Finite-size gap criteria for a 6-state chain with a matrix-product ground state

On an infinite chain with the states |0⟩, |1⟩, |2⟩, |3⟩, |4⟩, |5⟩, Ω has amplitudes ⋯A(s₁)A(s₂)⋯, where
A(0) = [[0,0,0], [1,0,0], [0,−1,0]]
A(1) = [[0,2,0], [0,0,0], [0,0,0]]
A(2) = [[2,0,0], [0,3,0], [0,0,1]]
A(3) = [[0,1,0], [0,0,1], [0,0,0]]
A(4) = [[0,0,0], [0,0,0], [1,0,0]]
A(5) = [[0,0,0], [1,0,0], [0,2,0]]
In H = Σhᵢ, each h projects 2 adjacent sites on the kernel of their density matrix in Ω. Bound the bulk gap Δ.

All bounds are rounded outwards (lower ones down, upper ones up). The percentage width comes from the printed bounds, as does the factor after “at least”, which is rounded down.

The entries of A(s₁)A(s₂) give the 2-site states that occur in Ω:
(1,1): 2|10⟩ + 2|15⟩ + 4|22⟩ + |30⟩ + |35⟩
(1,2): 6|12⟩ + 4|21⟩ + 2|23⟩ + 3|32⟩
(1,3): 2|13⟩ + |33⟩
(2,1): 2|02⟩ + 3|20⟩ + 3|25⟩ + |34⟩ + 2|52⟩
(2,2): 2|01⟩ + |03⟩ + 9|22⟩ − |30⟩ + 2|35⟩ + 2|51⟩ + |53⟩
(2,3): 3|23⟩ + |32⟩
(3,1): −|00⟩ − |05⟩ + |24⟩ + 2|42⟩ + 2|50⟩ + 2|55⟩
(3,2): −3|02⟩ − |20⟩ + 2|25⟩ + 2|41⟩ + |43⟩ + 6|52⟩
(3,3): −|03⟩ + |22⟩ + 2|53⟩
They span 9 of 36 dimensions. Products of length 2 span all 3×3 matrices and 3 sites have exactly 9 zero-energy states. So on any longer stretch those differ only by their end indices, and Ω is the infinite chain's only one. The range of h is the orthogonal complement, spanned by these vectors:
|04⟩; |11⟩; |14⟩; |31⟩; |40⟩; |44⟩; |45⟩; |54⟩
|00⟩ − |05⟩; |00⟩ + |24⟩; |42⟩ − |50⟩; |42⟩ − |55⟩; |00⟩ − |24⟩ + |42⟩
|01⟩ − |51⟩; |10⟩ − |15⟩; |01⟩ − |10⟩ + 2|30⟩; |01⟩ + |10⟩ − 2|35⟩ + |51⟩; 2|03⟩ + |30⟩ − |35⟩ + |53⟩; |01⟩ + |03⟩ + |10⟩ + |15⟩ − |22⟩ − |30⟩ + |35⟩ + |51⟩ + |53⟩
|02⟩ − |20⟩ + |34⟩ + |41⟩; |20⟩ − |25⟩ + |41⟩ + |43⟩; |02⟩ − |25⟩ − |34⟩ − |43⟩ + |52⟩; |41⟩ − 2|43⟩; |25⟩ − |34⟩ + 2|41⟩ − |52⟩
2|12⟩ − 3|21⟩; |12⟩ + 2|21⟩ + 2|23⟩ − 6|32⟩
|13⟩ − 2|33⟩

H² is H plus anticommutators, and only those of overlapping terms can be negative. Projectors obey {h₁,h₂} ≥ −c(h₁ + h₂), where c² is the largest eigenvalue x < 1 of h₁h₂. Its distinct blocks with such an x above 0:
On the 25 states connected to |000⟩ h₁ and h₂ have ranks 21 and 21; x = 0.245
On the 42 states connected to |001⟩ h₁ and h₂ have ranks 30 and 30; x = 0.323
On the 37 states connected to |002⟩ h₁ and h₂ have ranks 29 and 29; x = 0.235
On the 11 states connected to |004⟩ h₁ and h₂ have ranks 10 and 10; (225x − 4)(x − 1)⁹ = 0; x = 4/225
On the 30 states connected to |011⟩ h₁ and h₂ have ranks 20 and 20; x = 0.333
On the 35 states connected to |012⟩ h₁ and h₂ have ranks 23 and 23; x = 0.332
On the 12 states connected to |112⟩ h₁ and h₂ have ranks 7 and 7; x = 0.299
On the 4 states connected to |113⟩ h₁ and h₂ have ranks 3 and 2; (5x − 1)(x − 1) = 0; x = 1/5
So c ≤ 0.578: H² ≥ (1 − 2c)H has coefficient −0.156 and fails.

Finite-size criteria. Let εₘ be the least nonzero level of m consecutive terms. Here ε₃ ≥ 0.2716, so for weights wⱼ the translates of (Σwⱼhⱼ)² sum to at least ε₃(Σwⱼ)²H/3, by Cauchy–Schwarz. That sum counts the products of terms n apart with weight qₙ = Σwⱼwⱼ₊ₙ. Compared with q₁H², it lacks only products of commuting terms, which are ≥ 0, and h² = h bounds its excess.
Knabe's flat weights: w = (1, 1, 1), q = (3, 2, 1), so 2H² + H ≥ (3²/3)·0.2716H, which is empty unless ε₃ > 1/3.
Gosset and Mozgunov's j(m + 1 − j): w = (3, 4, 3), q = (34, 24, 9), so 24H² + 10H ≥ (10²/3)·0.2716H, which is empty unless ε₃ > 3/10.

The transfer map E(X) = ΣA(s)XA(s)ᵀ is [[4,5,0], [2,9,1], [1,5,1]] on X₁₁,X₂₂,X₃₃, [[6,1], [1,3]] on X₁₂,X₂₃ (likewise transposed) and 2 on X₁₃ (likewise transposed). From (x − 2)²(x − 11)(x² − 3x + 1)(x² − 9x + 17)² = 0 its top eigenvalue is λ = 11, with left eigenvector L = diag(3, 10, 1) and right R = diag(5, 7, 4). The next in modulus is 6.303, so the correlation length is 1.80.

One site has density matrix [[57,0,0,0,0,36], [0,84,0,42,0,0], [0,0,694,0,0,0], [0,42,0,61,0,0], [0,0,0,0,5,0], [36,0,0,0,0,78]]/979. A single mode Σₓe^(ikx)(Oₓ − ⟨O⟩)Ω is orthogonal to Ω, so Δ is at most its energy f/S, where f and S are the Fourier sums over all x of ⟨O₀†HOₓ⟩ and of the connected Cₓ = ⟨O₀†Oₓ⟩. Cₓ and S come from unrounded values. The 9 best distinct bounds from the |s⟩⟨t| (all of these have ⟨O⟩ = 0), with k the best multiple of π/2 or π/3 for each O:
O | C₀, C₁, C₂ | f | k | S | Δ ≤
|0⟩⟨2| | 694/979, 0.0298, 0.0103 | 0.886 − 0.307 cos k | 0 | 0.807 | 0.718
|1⟩⟨2| | 694/979, 0.0468, 0.0255 | 0.8175 − 0.3401 cos k | 0 | 0.9201 | 0.519
|2⟩⟨0| | 57/979, 0.0298, 0.0103 | 0.0374 + 0.0154 cos k | 0 | 0.156 | 0.339
|2⟩⟨1| | 84/979, 0.0468, 0.0255 | 0.0545 + 0.0123 cos k | 0 | 0.297 | 0.225
|2⟩⟨3| | 61/979, 0.0228, 0.0149 | 0.0531 − 0.00172 cos k | 0 | 177/979 | 0.285
|2⟩⟨5| | 78/979, 0.0357, 0.0281 | 0.0570 − 0.00574 cos k | 0 | 0.294 | 0.175
|3⟩⟨0| | 57/979, −70/10769, −0.00118 | 0.06154 − 0.02690 cos k | 0 | 373/8811 | 0.819
|3⟩⟨2| | 694/979, 0.0228, 0.0149 | 0.682 − 0.276 cos k | 0 | 810/979 | 0.491
|5⟩⟨2| | 694/979, 0.0357, 0.0281 | 0.726 − 0.286 cos k | 0 | 0.924 | 0.477
Optimizing a plane wave of one tensor B that replaces the A's on 1, 2 sites (45, 270 parameters, 0.1 s) gives Δ ≤ 0.0949, 0.0940 at k = 0.

The lower bounds from each length follow, but no length makes a finite-size criterion positive. A semidefinite program also finds a γ for which H² − γH splits into positive m-term pieces and positive distant products, so Δ ≥ γ.
m | largest matrix | εₘ ≥ | unknowns in the program | γ | seconds
2 | 42 | 0.4228 | 63 | 0.0408 | 0.2
3 | 220 | 0.2716 | 2908 | 0.0863 | 15

So 0.0863 ≤ Δ ≤ 0.0940, a width of 8.2% of the upper bound. The level ε₃ exceeds Δ by a factor of at least 2.8.

Multiplying A(3) by t and rebuilding h gives these brackets, from γ on 2 terms and B on 1 site:
t | correlation length | Δ
1/3 | 1.85 | 0.0526 to 0.107
1/2 | 1.84 | 0.0563 to 0.109
1 | 1.80 | 0.0408 to 0.0949
2 | 1.65 | 0.00519 to 0.0662
3 | 1.51 | 0 to 0.0497